Blume–Emery–Griffiths model on the zincblende lattice, with J₁, K₁, h and D

The infinite zincblende lattice has sites (0,0,0) of type A and (1,1,1) of type B, repeated with periods (2,2,0), (2,0,2) and (0,2,2), with metric R² = x² + y² + z². Each site has a spin S = 0 or ±1, and H = Σ J SᵢSⱼ + Σ K Sᵢ²Sⱼ² + Σ D Sᵢ² − Σ h Sᵢ, counting each pair once, with couplings labelled by symmetry class.

class | R² | example | pairs per site
1 | 3 | (0,0,0) to (1,1,1), A–B | 2

Bound the ground-state energy per site, E₀, for (J₁, K₁, h, D) = (−4, −2, 1, 3), (1, 1, 7, 2) and (−8, 7, 6, 11).

With spatial averages M = ⟨S⟩, Q = ⟨S²⟩, C = ⟨SᵢSⱼ⟩ and X = ⟨Sᵢ²Sⱼ²⟩, the energy per site is E = 2J₁C₁ + 2K₁X₁ − (1/2)hM_A − (1/2)hM_B + (1/2)DQ_A + (1/2)DQ_B. An inequality that holds in every state of a small cluster can be averaged over all the cluster's symmetry images. That makes it a linear constraint on these moments in any configuration, periodic or not. Below, a, b, c, … are the values on a cluster's sites, in order, and brackets give the classes of their pairs. Each step adds a constraint that the last optimum violates, and minimizes E again. The steps were picked from a wider search, with the final certificate known.

For (−4, −2, 1, 3), E = −(1/2)M_A − (1/2)M_B + (3/2)Q_A + (3/2)Q_B − 8C₁ − 4X₁. Term by term, E ≥ −13 at the moments (M_A, M_B, Q_A, Q_B, C₁, X₁) = (1, 1, 0, 0, 1, 1).
On the site a (0,0,0) [type A], the integer N = a has ⟨N⟩ = M_A and ⟨N²⟩ = Q_A, so N(N−1) ≥ 0 gives L₁ = −M_A + Q_A ≥ 0. It was −1 at the last optimum; now linear programming gives E ≥ −25/2 at (0, 1, 0, 0, 1, 1).
On (1,1,1) [type B], (a)(a−1) ≥ 0 gives L₂ = −M_B + Q_B ≥ 0. It was −1; now E ≥ −12 at (0, 0, 0, 0, 1, 1).
On (0,0,0), (1,1,1) [types AB; in class 1], (a−b)(a−b−1) ≥ 0 gives L₃ = −M_A + M_B + Q_A + Q_B − 2C₁ ≥ 0. It was −2; now E ≥ −11 at (0, 1, 0, 1, 1, 1).
On the sites of L₃, (a−b)(a−b+1) ≥ 0 gives L₄ = M_A − M_B + Q_A + Q_B − 2C₁ ≥ 0. It was −2; now E ≥ −10 at (1, 1, 1, 1, 1, 1).
The certificate is E + 10 = (1/2)L₁ + (1/2)L₂ + (1/2)L₃ + (1/2)L₄ + 6(1 − C₁) + 4(1 − X₁), in which no term is negative. From above, a search of periodic cells suggests S = +1 everywhere. Per cell SᵢSⱼ sums to 4 over 4 pairs, which matches the optimum, so E₀ = −10.
Relative to the ordering energy (a uniformly random configuration’s energy minus this one’s), 2/9 + 10 = 92/9, the gap went 29%, 24%, 20%, 9.8%, 0, and dropping one constraint reopens it to 9.8% (L₃) or 9.8% (L₄). Dropping just L₁ or L₂ costs nothing. For general couplings the multipliers are h/2 on L₁, h/2 on L₂, (D − h)/4 on L₃, (D − h)/4 on L₄, h − 2J₁ − D on (1 − C₁) and −2K₁ on (1 − X₁). Varying h alone, the proof holds for 0 ≤ h ≤ 3.

For (1, 1, 7, 2), E = −(7/2)M_A − (7/2)M_B + Q_A + Q_B + 2C₁ + 2X₁. With L₁ to L₄, E ≥ −7 at (1, 1, 1, 1, −1, 0).
On the sites of L₃, (a+b−1)(a+b−2) ≥ 0 gives L₅ = 2 − 3M_A − 3M_B + Q_A + Q_B + 2C₁ ≥ 0. It was −4; now E ≥ −3 at (1, 1, 1, 1, 1, 0).
On the sites of L₃, −a² − b² + a²b² ≥ −1 in all 3² states, so L₆ = 1 − Q_A − Q_B + X₁ ≥ 0. It was −1; now E ≥ −5/2 at (1, 0, 1, 0, 0, 0).
The certificate is E + 5/2 = (1/2)L₁ + (1/2)L₂ + L₅ + (1/2)L₆ + (3/2)X₁. Take S = +1 on type A and S = 0 on type B. Per cell SᵢSⱼ sums to 0 over 4 pairs, which matches the optimum, so E₀ = −5/2.
Relative to the ordering energy, 20/9 + 5/2 = 85/18, the gap went 95%, 11%, 0, and dropping one constraint reopens it to 3.5% (L₁), 3.5% (L₂), 53% (L₅) or 11% (L₆). For general couplings the multipliers are (h − 6J₁)/2 on L₁, (h − 6J₁)/2 on L₂, J₁ on L₅, (h − 4J₁ − D)/2 on L₆, 0 on (1 − M_A) and (4J₁ + 4K₁ − h + D)/2 on X₁. Varying h alone, the proof holds for 6 ≤ h ≤ 10. Above 10 the structure is beaten by S = +1 everywhere, with moments (1, 1, 1, 1, 1, 1).

For (−8, 7, 6, 11), E = −3M_A − 3M_B + (11/2)Q_A + (11/2)Q_B − 16C₁ + 14X₁. With L₁ to L₆, E ≥ −11/2 at (1/2, 1/2, 1/2, 1/2, 1/2, 0).
On the sites of L₃, −ab + a²b² ≥ 0 in all 3² states, so L₇ = −C₁ + X₁ ≥ 0. It was −1/2; now E ≥ 0 at (0, 0, 0, 0, 0, 0).
The certificate is E = 2L₁ + 4L₂ + L₃ + 14L₇ + (5/2)Q_A + (1/2)Q_B. Take S = 0 everywhere. Per cell SᵢSⱼ sums to 0 over 4 pairs, which matches the optimum, so E₀ = 0.
Relative to the ordering energy, 122/9, the gap went 41%, 0, and dropping one constraint reopens it to 6.5% (L₁), 6.5% (L₂) or 41% (L₇). Dropping just L₃ costs nothing. As C₁ = (1/2)L₁ − (1/2)L₂ − (1/2)L₃ + Q_B, any configuration within ε of E₀ has −(1/2)ε ≤ C₁ ≤ 2ε.

The searches whose results were kept took 0.3 s.